Dicke model of 2 + 20 qubits

Qubits with Pauli matrices X, Y, Z form groups of N = 2 and 20, and Σₛ sums over group s. They couple to an untruncated mode through q = a + a† and yₛ = ΣₛXᵢ/√Nₛ. In units of a's quantum,
H = a†a + 0.5Σ₁Zᵢ + Σ₂Zᵢ + 0.3qy₁ + 0.25qy₂.
Enclose the ground energy E over all spin sectors, and ⟨q²⟩.

Bounds and percentage ranges are rounded outwards (lower ends down, upper ends up), and product states' energies are rounded up. Gaps and percentage errors come from the printed numbers.

With |A|² = A†A, a†a = |a − a†|²/4 + q²/4 − 1/2, so the commuting coordinates x = (q, y₁, y₂) have the potential xᵀKx/4, with K = [1, 0.6, 0.5; 0.6, 0, 0; 0.5, 0, 0]. The qubits' splittings are Δ = 1, 2. If each group were an oscillator (Holstein–Primakoff), the squared frequencies would be the eigenvalues of diag(1, 1, 2)(K + diag(0, 1, 2)), so z³ − 6z² + 8.14z − 2.06 = 0 and z ≈ 0.328, 1.51, 4.16. The unrounded roots estimate E as (Σ√z − 4)/2 − 21 ≈ −21.07933. A product state with ⟨X⟩ = 0, 0, and each mode in its best Gaussian state, gives E ≤ −21.0000. Ritz's method on 1488 permutation-symmetric states about it gives E ≤ −21.0752, a gain of C ≈ 0.0752.

From below, subtract |A|²/4 for one operator A on each mode and each qubit, as if the ground state were a Gaussian in x.
For a: A = (a − a†) + 0.918q + 0.326y₁ + 0.174y₂. Its commutator leaves (0.918 − 1)/2 = −0.041.
For a qubit of group 1: A = −icY + 1.044(X − y₁/√2) + (0.31q + 0.99y₁ − 0.018y₂)/√2. Its own X has the weight 1.044 + (0.99 − 1.044)/2 = 1.017, so c = 1/1.017 ≈ 0.98328 makes the commutator supply 0.5Z. In the sum over the group, Σ(X − y/√N)² = N − y² and its cross terms cancel, so the group costs 2(c² + 1.044²)/4 ≤ 1.0284.
For a qubit of group 2: A = −icY + 1.416(X − y₂/√20) + (0.246q − 0.027y₁ + 1.404y₂)/√20. Its own X has the weight 1.416 + (1.404 − 1.416)/20 = 1.4154, so c = 2/1.4154 ≈ 1.41303, and the cost is 20(c² + 1.416²)/4 ≤ 20.0086.
Let W's rows be the linear forms in x that end each A. What is left of K is
K + diag(0, 1.044², 1.416²) − WᵀW = [0.00066, 0.000474, 0.000464; 0.000474, 0.002831, −0.000996; 0.000464, −0.000996, 0.00324].
That is positive semidefinite, with the nonzero pivots 6.6e-4, 0.0025, 0.0022, so E ≥ −0.041 − 1.0284 − 20.0086 = −21.078.

With more digits, and with parts of W left out:
restriction | lower bound | gap/C | time
no x in the mode's A (adiabatic) | −21.501 | 5.7 | 10 ms
W diagonal | −21.693 | 8.2 | 10 ms
no q in the qubits' A | −21.168 | 1.2 | 10 ms
no y in the mode's A | −21.135 | 0.80 | 10 ms
no restriction | −21.0763 | 0.015 | 10 ms
The oscillator estimate is too low by 4.0% to 5.5% of C.

Re-optimized squares give H + 0.05q² ≥ −21.0172 and H − 0.01q² ≥ −21.0893. Subtracting E ≤ −21.0752 and dividing shows 1.16 ≤ ⟨q²⟩ ≤ 1.41 in the ground state, where a's vacuum has 1.

With one thing changed, and C taken afresh in each row:
change | product state's ⟨X⟩ | its energy | oscillator estimate | E | gap/C
mode–qubit couplings × 0.25 | 0, 0 | −21.0000000 | −21.0041535 | [−21.0041478, −21.0041452] | 6.3e-4
× 0.5 | 0, 0 | −21.000000 | −21.017114 | [−21.017004, −21.016965] | 0.0023
× 0.75 | 0, 0 | −21.00000 | −21.04068 | [−21.04000, −21.03975] | 0.0063
× 1.5 | 0.46, 0.068 | −21.007 | unstable | [−21.231, −21.214] | 0.082
× 2 | 0.931, 0.318 | −21.579 | unstable | [−21.830, −21.709] | 0.93
each N × 4 | 0, 0 | −84.00000 | −84.07933 | [−84.07849, −84.07811] | 0.0049
each N × 20 | 0, 0 | −420.000000 | −420.079325 | [−420.079157, −420.079069] | 0.0011